The best order of 6 unequal ions in a quartic well

6 classical particles move on the x axis: 2 of kind A (charge q = 1, trap energy 0.25x⁴), 2 of kind B (charge q = 4, trap energy x⁴), 1 of kind C (charge q = 6, trap energy 1.5x⁴) and 1 of kind D (charge q = 9, trap energy 2.25x⁴). A pair at distance r adds qq′/r. Find the order in the ground state, and enclose its energy E₀.

Bounds, including the cost of other orders, are rounded outwards (lower ones down, upper ones up), and the closest rival's energy down and its slack up. Percentages come from the printed bounds.

In a fixed order each pair energy is convex in x′ − x, so it lies above its tangent at trial positions, a constant force qq′/r². The particles then decouple. With G the net force on one from the others, minimizing qx⁴/4 − Gx gives E ≥ E_trial − Σ [qx⁴/4 − Gx + ¾(G⁴/q)^(1/3)] for that whole order. Take ACBBDA at −2.38, −1.64, −0.66, 0.26, 1.46, 2.35. For each later particle, a row gives the distance, the pair energy and the force on that particle.
A₁ | 0.74, 8.1081, 10.957 | 1.72, 2.3256, 1.352 | 2.64, 1.5152, 0.574 | 3.84, 2.3438, 0.61 | 4.73, 0.2114, 0.045
C₂ | 0.98, 24.4898, 24.99 | 1.9, 12.6316, 6.648 | 3.1, 17.4194, 5.619 | 3.99, 1.5038, 0.377
B₃ | 0.92, 17.3913, 18.904 | 2.12, 16.9811, 8.01 | 3.01, 1.3289, 0.441
B₄ | 1.2, 30, 25 | 2.09, 1.9139, 0.916
D₅ | 0.89, 10.1124, 11.362
particle | G | qx³ | slack
A₁ | −13.538 | −13.481 | 9.5×10⁻⁵
C₂ | −26.677 | −26.466 | 0.00046
B₃ | −1.013 | −1.15 | 0.0018
B₄ | 0.21 | 0.07 | 0.0089
D₅ | 27.877 | 28.009 | 0.00015
A₆ | 13.141 | 12.978 | 0.00080
The rows' pair energies sum to 14.5041 + 56.0446 + 35.7013 + 31.9139 + 10.1124, and the trap adds 36.9145. The minimum for ACBBDA is therefore in [185.178, 185.191].

trial for ACBBDA | lower | upper | gap/E₀
equal spacing 0.9 from −2.35, matched to the equilibrium | 147 | 192 | 24%
equilibrium rounded to 0.1 | 170 | 186 | 8.6%
equilibrium rounded to 0.01 | 185.178 | 185.191 | 0.0070%
equilibrium rounded to 0.001 | 185.18958 | 185.18979 | 0.00011%

The closest rival, ADABBC, taken at −2.359, −1.47, −0.614, 0.013, 0.902, 1.866, has the unbalanced forces −0.012, 0.074, −0.048, 0.02, −0.002, −0.004, so it can't go below its energy less its slack, 185.598 − 0.004 = 185.594. Certifying all 90 orders (up to reflection) at their equilibria, in interval arithmetic, took 0.1 s. The table has the lowest 14 and the highest two.
rank | order | spacings | E, at least
1 | ACBBDA | 0.74, 0.98, 0.92, 1.20, 0.89 | 185.18977
2 | ADABBC | 0.89, 0.86, 0.63, 0.89, 0.96 | 185.598
3 | ADABCB | 0.89, 0.86, 0.64, 1.03, 0.96 | 185.679
4 | ACBBAD | 0.74, 0.97, 0.90, 0.62, 0.84 | 185.719
5 | ADBACB | 0.89, 1.19, 0.63, 0.72, 0.96 | 185.790
6 | ADBABC | 0.89, 1.18, 0.61, 0.59, 0.96 | 185.839
7 | ACBABD | 0.74, 0.96, 0.60, 0.61, 1.16 | 185.849
8 | ABCBDA | 0.62, 0.96, 1.07, 1.21, 0.90 | 185.892
9 | ACABBD | 0.73, 0.67, 0.59, 0.90, 1.16 | 186.033
10 | ADBBAC | 0.89, 1.19, 0.90, 0.58, 0.67 | 186.063
11 | AACBBD | 0.37, 0.66, 0.99, 0.92, 1.17 | 186.22
12 | ABCABD | 0.62, 0.95, 0.73, 0.63, 1.17 | 186.33
13 | ABCBAD | 0.62, 0.95, 1.04, 0.63, 0.85 | 186.34
14 | BCABAD | 0.95, 0.71, 0.61, 0.61, 0.84 | 186.35
89 | BAADCB | 0.55, 0.34, 0.81, 1.41, 0.98 | 190.34
90 | BAABDC | 0.53, 0.32, 0.55, 1.22, 1.29 | 190.49
The first equilibrium's energy is at most 185.18978. So 185.18977 ≤ E₀ ≤ 185.18978, and the ground state is ACBBDA. Any inequivalent order costs at least 0.40 more, about 0.22% of E₀.